Local-energy lower bounds in the M = 0⁺ sector of charges −3, −1, +6 with masses 4, 1, 6 in a plane

Particles 1, 2 and 3 have charges −3, −1, +6 and masses 4, 1, 6, and move in a continuous plane, with 1/r potentials. With ħ = 1,
H = p₁²/8 + p₂²/2 + p₃²/12 − 18/r₁ − 6/r₂ + 3/r₁₂,
where r₁ and r₂ are measured from particle 3 and p₃ = −p₁ − p₂.
The M = 0⁺ sector has angular momentum 0 and even parity under reflection. Its continuum starts at E∞ = −1555.2, the 1s energy of the pair (1, 3), whose reduced mass is 2.4. Bound the bottom E₁ of its spectrum from below without knowing any higher level, with gaps relative to the binding energy B = E∞ − E₁.

Bounds and the final range are rounded outwards (lower ends down, upper ends up). Gaps come from the printed numbers.

Barta's inequality. Take φ = exp(−S), which needn't be normalizable. Writing ψ = φf gives ⟨H⟩ = ∫ |φ|² Σᵢ|∇ᵢf|²/(2mᵢ) + ⟨Hφ/φ⟩, so E₁ is at least the infimum of the local energy Hφ/φ = V + Σᵢ(ΔᵢS − |∇ᵢS|²)/(2mᵢ). The poles of the potential V cancel if S's slope in each distance is exactly that pair's reduced mass times its attraction, divided by ½ (in a plane), here 2.4 × 18/0.5, (6/7) × 6/0.5 and −0.8 × 3/0.5. That gives S₀ ≈ 86.4r₁ + (72/7)r₂ − 4.8r₁₂ and, with θᵢ the angle at particle i,
Hφ/φ ≈ −1631.3 + 103.7 cos θ₁ + 49.4 cos θ₂ − 148.1 cos θ₃.
This is least on a straight line, since a stationary triangle would need all three cosines' coefficients to share a strict sign. With particle 1, 2 or 3 in the middle it is −1833.7, −1725.1 or −1330.1, so E₁ ≥ −1834. Dropping the repulsion and p₃² gives −2664, which is worse. From above, 111 Hylleraas terms give E₁ ≤ −1571.938, which sets the scale B ≈ 16.74.

Cubic corrections. Take S = S₀ + P/(ℓ² + r₁² + r₂²) with ℓ = 0.02, where the cubic P leaves those slopes unchanged wherever two particles meet. Hφ/φ is concave in P, so the best P solves a convex problem. Its terms were dropped one at a time, always the one least missed on a sample of triangles. The table admits them in the reverse order, and gives the best bound so far:
term added | E₁ ≥ | gap/B
r₂(r₁² − r₁₂²) | −1834 | 16
r₁₂² | −1787 | 13
r₁³ | −1678 | 6.3
[r₁r₂(r₁ + r₂ − r₁₂) + r₁₂(r₁² + r₂²)/2] | −1638.9 | 4.0
r₁(r₂² − r₁₂²) | −1631.3 | 3.5
r₁₂³ | −1631.2 | 3.5
r₂³ | −1616.2 | 2.6
r₂² | −1609.1 | 2.2
r₁² | −1599.7 | 1.7
r₁₂(r₁² − r₂²) | −1599.5 | 1.6
With all the terms, ℓ = 0.007 gives −1616.4, ℓ = 0.04 gives −1606.7, ℓ = 0.08 gives −1631 and ℓ = 0.2 gives −1683.

Certificates. Clearing denominators turns Hφ/φ − E into a polynomial of degree 11, and its Bernstein coefficients are checked to be nonnegative on boxes of size and shape that cover all triangles, however large. With P's coefficients rounded, which can cost a little,
P = 0.07r₁₂² − 6r₁³ − 3r₂(r₁² − r₁₂²) proves E₁ ≥ −1680;
P = 0.04r₁₂² − 7.2r₁³ − 3.5r₂(r₁² − r₁₂²) + 1.8[r₁r₂(r₁ + r₂ − r₁₂) + r₁₂(r₁² + r₂²)/2] proves E₁ ≥ −1640.6;
P = 0.111r₁² + 0.0446r₂² + 0.0124r₁₂² − 9.25r₁³ − 2.43r₂³ − 1.23r₁₂³ − 2.17r₁(r₂² − r₁₂²) − 4.93r₂(r₁² − r₁₂²) + 4.44[r₁r₂(r₁ + r₂ − r₁₂) + r₁₂(r₁² + r₂²)/2] proves E₁ ≥ −1600.1. On a few triangles, the local energy of S₀ compares as follows with that for the last P, whose three parts use the unrounded slopes:
r₁, r₂, r₁₂ | Hφ/φ for S₀ | S's three slopes | V | terms linear in S | quadratic term | Hφ/φ
0.007, 0.035, 0.028 | −1834 | 86.2, 8.11, 1.21 | −2636 | 2729 | −1688 | −1595
0.007, 0.035, 0.042 | −1330 | 85.7, 8.13, 2.39 | −2671.4 | 2626.6 | −1525.9 | −1570.7
0.014, 0.007, 0.007 | −1725 | 83.1, 11.2, −3.23 | −1714.3 | 1892.6 | −1643.1 | −1464.8
0.014, 0.021, 0.028 | −1480 | 83.1, 11.0, 0.416 | −1464 | 1420 | −1482 | −1526
0.014, 0.07, 0.07 | −1587 | 85.2, 6.34, 3.06 | −1329 | 1319 | −1576 | −1586
0.021, 0.028, 0.035 | −1530 | 80.8, 10.7, 0.929 | −986 | 924 | −1445 | −1507
0.035, 0.014, 0.028 | −1647 | 77.0, 12.8, −1.01 | −836 | 1023 | −1427 | −1240
0.042, 0.056, 0.07 | −1530 | 78.2, 10.4, 1.90 | −493 | 434 | −1377 | −1436

What holds the cubic bound down at ℓ = 0.02. The dual optimum (uncertified) is a distribution over the triangles where Hφ/φ is least. Each row merges nearby triangles and shows the heaviest:
weight | r₁, r₂, r₁₂
39% | infinitely large, as ≈ 0 : 1.00 : 1.00 (flat)
38% | 0.0117, 0.0401, 0.0472
9% | 0.0040, 0.0326, 0.0286 (flat)
6% | infinitely large, as 1.00 : 1.00 : ≈ 0 (flat)
5% | 0.00888, 0.00888, ≈ 0 (flat)
1% | infinitely large, as 0.60 : 1.00 : 0.40 (flat)
2% | all others

Higher degrees. Take S = S₀ + P/(ℓ² + r₁² + r₂²)ⁿ, with P of degree 2n + 1 and ℓ from a coarse scan:
n | coefficients | ℓ | E₁ ≥ | gap/B | seconds
1 | 10 | 0.02 | −1599.5 | 1.6 | 0.7
2 | 40 | 0.02 | −1575.05 | 0.19 | 7
3 | 98 | 0.02 | −1572.711 | 0.046 | 40
So −1572.711 ≤ E₁ ≤ −1571.938. The binding energy lies between 16.738 and 17.511.